Weighted cluster bounds for the t–J model on the triangular tube at n = 1/2

Spin-½ electrons move on an infinite one-dimensional lattice with sites A, B and C in each cell, and the operators c are projected so that no site is doubly occupied. Each cell's bonds, with the far end's cell offset in brackets, are of two types:
  α (legs): A–A(1), B–B(1), C–C(1), with t = 1, J = 0.4
  β (rungs): A–B, A–C, B–C, with t = 0.5, J = 0.1
Each site has four bonds.

  H = Σ_bonds [−t T_ij + J(S_i·S_j − (1/4) n_i n_j)],

with T_ij = Σ_σ (c†_iσ c_jσ + h.c.), n_i = n_i↑ + n_i↓ and S_i the spin at i. There are n = 1/2 electrons per site, or 3/2 per cell, and e is the ground-state energy per site. How well do clusters of 2 to 10 sites bound e from below?

Bounds are rounded outwards (lower ones down, upper ones up). Unless stated otherwise, gaps and percentages come from the printed numbers.

Single bonds. First write H as a sum of two-site operators h.
  α, 3 per cell: h = −T_12 + 0.4 S_1·S_2 − 0.1 n_1 n_2. With N = 0 to 2 electrons the lowest levels are 0, −1 and −0.4.
  β, 3 per cell: h = −0.5 T_12 + 0.1 S_1·S_2 − 0.025 n_1 n_2. The levels are 0, −0.5 and −0.1.
The minima add, so e ≥ [3 × (−1) + 3 × (−0.5)]/3 = −1.5000.

Upper bounds come from trial states. Uncorrelated sites, filled at random, have energy −0.03125. A Fermi sea with one fixed spin direction on each site (a net spin of 0.25 per site) gives e ≤ −0.6770. Matrix-product states of bond dimension 16, 40 and 100 give e ≤ −0.7016, −0.7243 and −0.7405. A gap is the distance from a lower bound to −0.7405, relative to the energy −0.03125 + 0.7405 ≈ 0.7093 gained over the uncorrelated sites.

Anderson's clusters. Averaging a ground state over the lattice's symmetries keeps its energy and gives equivalent terms equal means. All sites are equivalent. So if a cluster operator h has the same total coefficient, for each type of term, as one cell of H − μ Σ n_i, then 3e − 1.5μ = ⟨h⟩, which is at least the lowest level λ of h over all sectors of particle number and Sᶻ. Each bound has its own best μ, and a cluster's means refer to a mixture of the lowest states of h with the right density. The table gives the lower bound on e when each total is shared equally, and when the shares are optimized. Sites are named by position, so B1 is site B of cell 1.
row | sites | shape | bonds | largest sector | equal weights | optimized | gap | seconds
(a) | A0 B0 A1 | path | 1α 1β | 6 | −1.1640 | −1.1607 | 59% | <0.1
(b) | A0 B0 A1 B1 | 4-ring | 2α 2β | 12 | −1.1607 | −1.1607 | 59% | <0.1
(c) | A0 B0 C0 A1 | triangle, one dangling site | 1α 3β | 12 | −1.2395 | −1.1184 | 53% | <0.1
(d) | A0 B0 A1 B1 A2 | 4-ring, one dangling site | 3α 2β | 30 | −1.0143 | −0.9899 | 35% | 0.1
(e) | A0 A1 B1 C1 A2 | triangle, two dangling sites | 2α 3β | 30 | −1.0198 | −0.9721 | 33% | <0.1
(f) | A0 B0 C0 A1 B1 C1 | two triangles, three 4-rings | 3α 6β | 90 | −1.0491 | −1.0491 | 44% | <0.1
(g) | A0 B0 A1 B1 C1 A2 | triangle, 4-ring, one dangling site | 3α 4β | 90 | −0.9823 | −0.9273 | 26% | 0.2
(h) | A0 B0 C0 A1 B1 C1 A2 | two triangles, three 4-rings, one dangling site | 4α 6β | 210 | −0.9538 | −0.8946 | 22% | 0.5
(i) | A0 B0 A1 B1 C1 A2 B2 | triangle, two 4-rings | 4α 5β | 210 | −0.8881 | −0.8645 | 17% | 0.3
(j) | A0 B0 C0 A1 B1 C1 A2 B2 | two triangles, four 4-rings | 5α 7β | 560 | −0.9095 | −0.8596 | 17% | 1
(k) | A0 B0 C0 A1 B1 C1 A2 B2 C2 | three triangles, six 4-rings | 6α 9β | 1680 | −0.8570 | −0.8381 | 14% | 0.8
(l) | A0 B0 C0 A1 B1 C1 A2 B2 C2 A3 | three triangles, six 4-rings, one dangling site | 7α 9β | 4200 | −0.8590 | −0.8268 | 12% | 9
With equal weights (c), (f), (j) and (l) each lose to some smaller cluster. Optimized, (k) with 9 sites beats every equal-weight row. At equal size, optimized (g) beats (f) and (i) beats (h) despite having fewer bonds.

Number the sites as listed, from 1. Row (a) has bonds α 13, β 12. Its optimized weights, at μ = −0.5, round to
  h = −3 T_13 − 1.5 T_12 + 1.2 S_1·S_3 + 0.3 S_1·S_2 − 0.3 n_1 n_3 − 0.075 n_1 n_2 + 0.75 n_1 + 0.15 n_2 + 0.6 n_3.
With 0, 1, 2, … electrons the lowest levels are about 0.00, −2.732, −2.732, 0.21. The proved minimum gives e ≥ [−2.7319 − 0.5 × 1.5]/3 ≥ −1.1607.

Row (d) has bonds α 13 24 35, β 12 34. Its optimized weights, at μ = −0.02, round to
  h = −1.59 T_13 − 0.42 T_24 − 0.99 T_35 − 0.57 T_12 − 0.93 T_34 + 0.13 S_1·S_3 − 0.01 S_2·S_4 + 1.08 S_3·S_5 + 0.44 S_1·S_2 − 0.14 S_3·S_4 − 0.78 n_1 n_3 − 0.23 n_2 n_4 + 0.71 n_3 n_5 − 0.2 n_1 n_2 + 0.125 n_3 n_4 + 0.41 n_1 + 0.11 n_2 + 0.02 n_3 − 0.29 n_4 − 0.19 n_5.
The levels are about 0.00, −2.12, −2.940, −2.939, −2.75, −1.46. The proved minimum gives e ≥ [−2.9397 − 0.02 × 1.5]/3 = −0.9899.

Row (e) has bonds α 12 25, β 23 24 34. Its optimized weights, at μ = 0.07, round to
  h = −3(T_12 + T_25)/2 − 1.38(T_23 + T_24)/2 − 0.12 T_34 + 1.2(S_1·S_2 + S_2·S_5)/2 + 0.34(S_2·S_3 + S_2·S_4)/2 − 0.04 S_3·S_4 − 0.3(n_1 n_2 + n_2 n_5)/2 + 0.065(n_2 n_3 + n_2 n_4)/2 − 0.14 n_3 n_4 − 0.09(n_1 + n_5)/2 + 0.26 n_2 − 0.38(n_3 + n_4)/2.
The levels are about 0.00, −2.26, −3.021, −3.025, −3.024, −1.24. The proved minimum gives e ≥ [−3.0247 + 0.07 × 1.5]/3 ≥ −0.9733. A separate certificate, not shown, has less rounded coefficients, and its own minimum over all particle numbers gives −0.9721.

Row (k) has bonds α 14 25 36 47 58 69, β 12 13 23 45 46 56 78 79 89. In its certificate, at μ = −0.35, h is the sum over rows of the coefficient times the average of the operators.
operators | equal share | mean at equal shares (uncertified) | optimized coefficient, rounded
T_ij on β bonds, total −1.5:
  T_12, T_13, T_23, T_78, T_79, T_89 | 2/3 | 0.38 | −0.68
  T_45, T_46, T_56 | 1/3 | 0.15 | −0.82
S_i·S_j on β bonds, total 0.3:
  S_1·S_2, S_1·S_3, S_2·S_3, S_7·S_8, S_7·S_9, S_8·S_9 | 2/3 | −0.02 | 0.19
  S_4·S_5, S_4·S_6, S_5·S_6 | 1/3 | −0.01 | 0.11
n_i n_j on β bonds, total −0.075:
  n_1 n_2, n_1 n_3, n_2 n_3, n_7 n_8, n_7 n_9, n_8 n_9 | 2/3 | 0.21 | −0.42
  n_4 n_5, n_4 n_6, n_5 n_6 | 1/3 | 0.26 | 0.345
n_i, total 1.05:
  n_1, n_2, n_3, n_7, n_8, n_9 | 2/3 | 0.49 | 0.95
  n_4, n_5, n_6 | 1/3 | 0.52 | 0.1
The terms that leave no choice add −3(T_14 + T_25 + T_36 + T_47 + T_58 + T_69)/6 + 1.2(S_1·S_4 + S_2·S_5 + S_3·S_6 + S_4·S_7 + S_5·S_8 + S_6·S_9)/6 − 0.3(n_1 n_4 + n_2 n_5 + n_3 n_6 + n_4 n_7 + n_5 n_8 + n_6 n_9)/6.
The levels are about 0.00, −1.03, −1.74, −1.956, −1.990, −1.989, −1.90, −1.41, −0.77, 0.05. The proved minimum gives e ≥ [−1.9899 − 0.35 × 1.5]/3 = −0.8383. A separate certificate with less rounded coefficients gives −0.8381. Equal weights let ⟨T_12⟩ exceed ⟨T_45⟩ by 0.23, and the optimum brings both to about 0.24.

Reweighting (k) gains 0.0189, or 16% of its gap at equal weights. By the unrounded bounds of separate runs, reweighting only T_ij gives 93% of that gain, only n_i n_j gives 7%, only n_i gives 2% and only S_i·S_j gives 1%. Reweighting all but T_ij gives 27%, all but n_i n_j gives 98%, all but n_i gives 99% and all but S_i·S_j gives over 99%.

The gap 0.0976 of (k) splits among the terms of H by the difference of their uncertified means:
term | coefficient per site | mean in the bound | in the best trial state | part of the gap
T_ij on α bonds | −1 | 0.6756 | 0.5486 | 0.1270
T_ij on β bonds | −0.5 | 0.2358 | 0.3018 | −0.0330
S_i·S_j on α bonds | 0.4 | −0.0613 | −0.0360 | 0.0101
n_i n_j on α bonds | −0.1 | 0.1473 | 0.1825 | −0.0035
S_i·S_j on β bonds | 0.1 | 0.0061 | −0.0260 | −0.0032
n_i n_j on β bonds | −0.025 | 0.2361 | 0.2324 | 0.0001
These approximate parts add up to 0.0975.

Result: −0.8268 ≤ e ≤ −0.7405, a gap of 12%. The lower bound comes from row (l), by a separate certificate that is not shown. The best mean-field energy found, −0.6770, is too high by 0.0635 to 0.1498.